Two coupled potential curves

(a) A particle on the line with two internal states has H = −d²/dx² + [[V₁, C], [C, V₂]] (ħ²/2m = 1), with V₁ = 4x² + x, V₂ = x² − 4x and C = 3. Enclose its lowest energy E₀.
(b) As in (a), with V₂ = x² − 4x + 2.
(c) As in (a), with V₂ = x² − 4x + 4.

Bounds are rounded outwards (lower ones down, upper ones up). Gaps and percentages come from the rounded numbers as printed.

(a) Each channel obeys −d²/dx² ≥ W′ − W² with a W of its own. So with Uᵢ = Vᵢ + Wᵢ′ − Wᵢ², H ≥ E if U₁ > E and (U₁ − E)(U₂ − E) ≥ C² everywhere.

The uncoupled oscillators' W₁ = 2x + 1/4 and W₂ = x − 2 give the constants 31/16 and −3, so E₀ ≥ −17/32 − √((79/32)² + 9) > −4.417.

Take W₁ = W₂ = 2x/3 − 13/12, and E = −23/6. Then
  U₁ − E = 32x²/9 + 22x/9 + 479/144 = (32/9)(x + 11/32)² + 93/32
  U₂ − E = 5x²/9 − 23x/9 + 479/144
  (U₁ − E)(U₂ − E) − C² = 160x⁴/81 − 626x³/81 + 3209x²/432 − 479x/1296 + 42817/20736 = (x − 2)²[(160/81)(x + 7/160)² + 191/960] + (1/64)(x − 8)² + 65/256
so E₀ ≥ −23/6 > −3.834.

Upper bound. Put exp(−a(x − bᵢ)²/2) in channel i, with overlap exp(−a(b₁ − b₂)²/4). For a = 1, b₁ = 1 and b₂ = 7/4, the channels' energies are 1/2 + 2 + 5 = 15/2 and 1/2 + 1/2 − 63/16 = −47/16, and their coupling is 3e^(−9/64). So E₀ ≤ 73/32 − √((167/32)² + 9e^(−9/32)) < −3.552.

So −3.834 ≤ E₀ ≤ −3.552, a gap of 32% of the height above the lower adiabatic curve's minimum (0.868). Numerically (uncertified) E₀ ≈ −3.5616. On the same scale the lower bounds −4.417 and −3.834 miss it by 99% and 31%, and the upper by 1.1%.

(b) The uncoupled oscillators' W₁ = 2x + 1/4 and W₂ = x − 2 give the constants 31/16 and −1, so E₀ ≥ 15/32 − √((47/32)² + 9) = 15/32 − 5√457/32 > −2.872.

Take W₁ = W₂ = x/2 − 1/2, and E = −9/4. Then
  U₁ − E = 15x²/4 + 3x/2 + 5/2 = (15/4)(x + 1/5)² + 47/20
  U₂ − E = 3x²/4 − 7x/2 + 9/2
  (U₁ − E)(U₂ − E) − C² = 45x⁴/16 − 12x³ + 27x²/2 − 2x + 9/4 = (45/16)x²(x − 32/15)² + (7/10)(x − 10/7)² + 23/28
so E₀ ≥ −9/4 = −2.25.

Take W₁ = 5x/4 − 1/4 and W₂ = 3x/4 − 5/4, and E = −19/10. Then
  U₁ − E = 39x²/16 + 13x/8 + 247/80 = (39/16)(x + 1/3)² + 169/60
  U₂ − E = 7x²/16 − 17x/8 + 247/80
  (U₁ − E)(U₂ − E) − C² = 273x⁴/256 − 143x³/32 + 3471x²/640 − 247x/160 + 3409/6400 = (273/256)(x² − 44x/21 + 1/3)² + (13/420)(x − 7/8)² + 2499/6400
so E₀ ≥ −19/10 = −1.9.

For a = 4/5, b₁ = 3/5 and b₂ = 8/5, the channels' energies are 2/5 + 5/2 + 51/25 = 247/50 and 2/5 + 5/8 − 46/25 = −163/200, and their coupling is 3e^(−1/5). So E₀ ≤ 33/16 − √((1151/400)² + 9e^(−2/5)) < −1.720.

So −1.900 ≤ E₀ ≤ −1.720, a gap of 24% of the height above the lower adiabatic curve's minimum (0.742). Numerically (uncertified) E₀ ≈ −1.7418. On the same scale the lower bounds −2.872, −2.250 and −1.900 miss it by 152%, 68% and 21%, and the upper by 2.9%.

(c) The uncoupled oscillators' W₁ = 2x + 1/4 and W₂ = x − 2 give the constants 31/16 and 1, so E₀ ≥ 47/32 − √((15/32)² + 9) > −1.57.

Take W₁ = W₂ = x/2, and E = −4/3. Then
  U₁ − E = 15x²/4 + x + 11/6 = (15/4)(x + 2/15)² + 53/30
  U₂ − E = 3x²/4 − 4x + 35/6
  (U₁ − E)(U₂ − E) − C² = 45x⁴/16 − 57x³/4 + 77x²/4 − 3x/2 + 61/36 = (45/16)x²(x − 38/15)² + (6/5)(x − 5/8)² + 353/288
so E₀ ≥ −4/3 > −1.34.

Take W₁ = 3x/2 − 1/4 and W₂ = x/2 − 1/2, and E = −11/20. Then
  U₁ − E = 7x²/4 + 7x/4 + 159/80 = (7/4)(x + 1/2)² + 31/20
  U₂ − E = 3x²/4 − 7x/2 + 24/5
  (U₁ − E)(U₂ − E) − C² = 21x⁴/16 − 77x³/16 + 241x²/64 + 231x/160 + 27/50 = (21/16)(x² − 11x/6 − 3/10)² + 17x²/120 + 27/64
so E₀ ≥ −11/20 = −0.55.

For a = 1, b₁ = 1/4 and b₂ = 1, the channels' energies are 1/2 + 2 + 1/2 = 3 and 1/2 + 1/2 + 1 = 2, and their coupling is 3e^(−9/64). So E₀ ≤ 5/2 − √((1/2)² + 9e^(−9/32)) < −0.15.

So −0.55 ≤ E₀ ≤ −0.15, a gap of 30% of the height above the lower adiabatic curve's minimum (1.33). Numerically (uncertified) E₀ ≈ −0.281. On the same scale the lower bounds −1.57, −1.34 and −0.55 miss it by 97%, 80% and 20%, and the upper by 9.8%.